Handy–Bessis bounds for a linear rotor in the potential 30 cos θ + 4 cos²θ + 2 cos⁴θ, with M = 3

A linear rigid rotor at an angle θ to a field has H = J² + V, with V = 30 cos θ + 4 cos²θ + 2 cos⁴θ, in units of its rotational constant. Its angular momentum about the field is M = 3, and J is not truncated. Bound the lowest level of this sector, E₀.

Bounds, including derived ones, are rounded outwards (lower ones down, upper ones up). Widths and widening factors come from the printed numbers.

Let z = cos θ, with a prime for d/dz. The lowest state has no node, so μₜ = ∫zᵗ Gψ dz, with G = (1 − z²)^(3/2), are the moments of a positive measure. For a test function Gh, (H − E)Gh = GR with
  R = (z² − 1)h″ + 8zh′ + (2z⁴ + 4z² + 30z + 12 − E)h.
At E = E₀, ∫GRψ dz = 0. Taking h = zᵗ gives
  2μₜ₊₄ + 4μₜ₊₂ + 30μₜ₊₁ + [(t + 3)(t + 4) − E]μₜ − t(t − 1)μₜ₋₂ = 0
With μ₀ = 1, in terms of E, μ₁, μ₂ and μ₃,
  μ₄ = −6 + 0.5E − 15μ₁ − 2μ₂
  μ₅ = −10μ₁ + 0.5Eμ₁ − 15μ₂ − 2μ₃
  μ₆ = 13 − E + 30μ₁ − 11μ₂ + 0.5Eμ₂ − 15μ₃
  μ₇ = 90 − 7.5E + 248μ₁ − Eμ₁ + 60μ₂ − 17μ₃ + 0.5Eμ₃

Their Hankel matrix must be positive, also when weighted by 1 − z². For instance,
  μ₂μ₄ − μ₃² = −6μ₂ + 0.5Eμ₂ − 15μ₁μ₂ − 2μ₂² − μ₃² ≥ 0
Where that fails, some h has R > 0, which the integral above forbids at E₀. At E = 0,
  h = z² + 0.3
  h′ = 2z
  h″ = 2
  R = 2z⁶ + 4.6z⁴ + 30z³ + 31.2z² + 9z + 1.6
R is positive for −1 < z < 1. As h > 0 too, the local energy E + R/h exceeds E, and E₀ > 0 (Barta).
At E = 4.11,
  h = z⁴ − 2z³ + 2.7z² − 2.05z + 0.692
  h′ = 4z³ − 6z² + 5.4z − 2.05
  h″ = 12z² − 12z + 5.4
  R = 2z⁸ − 4z⁷ + 9.4z⁶ + 17.9z⁵ + 4.074z⁴ − 2.98z³ − 0.829z² + 0.1855z + 0.05988
R is positive for −1 < z < 1, with minimum 0.0074 at z ≈ −0.302. Also h > 0, so E₀ > 4.11.
At E = 10,
  h = −z² + 2z − 0.5
  h′ = −2z + 2
  h″ = −2
  R = −2z⁶ + 4z⁵ − 5z⁴ − 22z³ + 38z² + 5z + 1
R is positive for −1 < z < 1, with minimum 0.84 at z ≈ −0.0625. Here h changes sign at z ≈ 0.293. Kept only where h < 0, so that hR < 0, the test function is a trial state of energy below E, so E₀ < 10.
At E = 4.23,
  h = −z⁴ + 3z³ − 3.7z² + 2.87z − 0.935
  h′ = −4z³ + 9z² − 7.4z + 2.87
  h″ = −12z² + 18z − 7.4
  R = −2z⁸ + 6z⁷ − 11.4z⁶ − 12.26z⁵ + 21.56z⁴ + 13.79z³ − 0.989z² − 0.7901z + 0.13505
R is positive for −1 < z < 1, with minimum 0.022 at z ≈ −0.435. Here h changes sign at z ≈ 0.634, so E₀ < 4.23.
The table has the best bounds found as more moments are used, each with an exactly checked h. Diagonalization guides the search for E. The interval's width is relative to the first excitation energy in this sector, E₁ − E₀ ≈ 13.4.

moments up to | matrix size | E₀ | width | seconds
z⁴ | 3 | [−12.1, 48.2] | 4.5 | 0.02
z⁶ | 4 | [1.0, 7.9] | 0.51 | 0.02
z⁸ | 5 | [4.120, 4.21] | 0.0067 | 0.03
z¹⁰ | 6 | [4.129, 4.148] | 0.0014 | 0.03
z¹² | 7 | [4.13786, 4.137961] | 7.5×10⁻⁶ | 0.04
z¹⁴ | 8 | [4.137922, 4.137941] | 1.4×10⁻⁶ | 0.04
z¹⁶ | 9 | [4.1379323, 4.1379325] | 1.5×10⁻⁸ | 0.05

With moments up to z⁸: leaving out the matrix weighted by 1 − z² widens the interval to [4.120, 5.1], by a factor of 11.

Perturbation theory about the free rotor multiplies its lowest state by 1 + h₁ + h₂ + …, with
  h₁ = (−1485z − 100z² − 18z⁴)/396
  h₂ = (202586670z + 3159587590z² + 429381810z³ + 14536260z⁴ + 74536605z⁵ + 4717548z⁶ + 382239z⁸)/504555480
Its partial sums, of the terms as rounded, compare with the best bounds on E₀ as follows.

order | energy term | sum | (sum − nearer bound)/(E₁ − E₀)
0 and 1 | 1238/99 ≈ 12.505 | 12.505 | 0.62
2 | ≈ −12.524 | −0.019 | −0.31
3 | ≈ 2.350 | 2.331 | −0.13
4 | ≈ 6.530 | 8.861 | 0.35
5 | ≈ −4.280 | 4.581 | 0.033
6 | ≈ −8.213 | −3.632 | −0.58

Let E* be the lowest level for M = 4. With test functions (1 − z²)² h,
  R = (z² − 1)h″ + 10zh′ + (2z⁴ + 4z² + 30z + 20 − E)h
  2μₜ₊₄ + 4μₜ₊₂ + 30μₜ₊₁ + [(t + 4)(t + 5) − E]μₜ − t(t − 1)μₜ₋₂ = 0
  μ₄ = −10 + 0.5E − 15μ₁ − 2μ₂
  μ₅ = −15μ₁ + 0.5Eμ₁ − 15μ₂ − 2μ₃
  μ₆ = 21 − E + 30μ₁ − 17μ₂ + 0.5Eμ₂ − 15μ₃
At E = 14.065,
  h = z⁴ − 2.7z³ + 4.17z² − 3.66z + 1.41
  h′ = 4z³ − 8.1z² + 8.34z − 3.66
  h″ = 12z² − 16.2z + 8.34
  R = 2z⁸ − 5.4z⁷ + 12.34z⁶ + 11.88z⁵ − 3.565z⁴ − 2.7645z³ + 0.32895z² + 0.1779z + 0.02835
R is positive for −1 < z < 1, with minimum 0.0056 at z ≈ −0.565. Also h > 0, so E* > 14.065.
At E = 14.2,
  h = −z⁴ + 5z³ − 7z² + 6.3z − 2.35
  h′ = −4z³ + 15z² − 14z + 6.3
  h″ = −12z² + 30z − 14
  R = −2z⁸ + 10z⁷ − 18z⁶ + 2.6z⁵ + 59.5z⁴ + 24.2z³ − 3z² − 0.96z + 0.37
R is positive for −1 < z < 1, with minimum 0.13 at z ≈ −0.384. Here h changes sign at z ≈ 0.657, so E* < 14.2.
Moments up to z¹⁶ put E* in [14.0816013, 14.0816014], and E* − E₀ in [9.9436688, 9.9436691].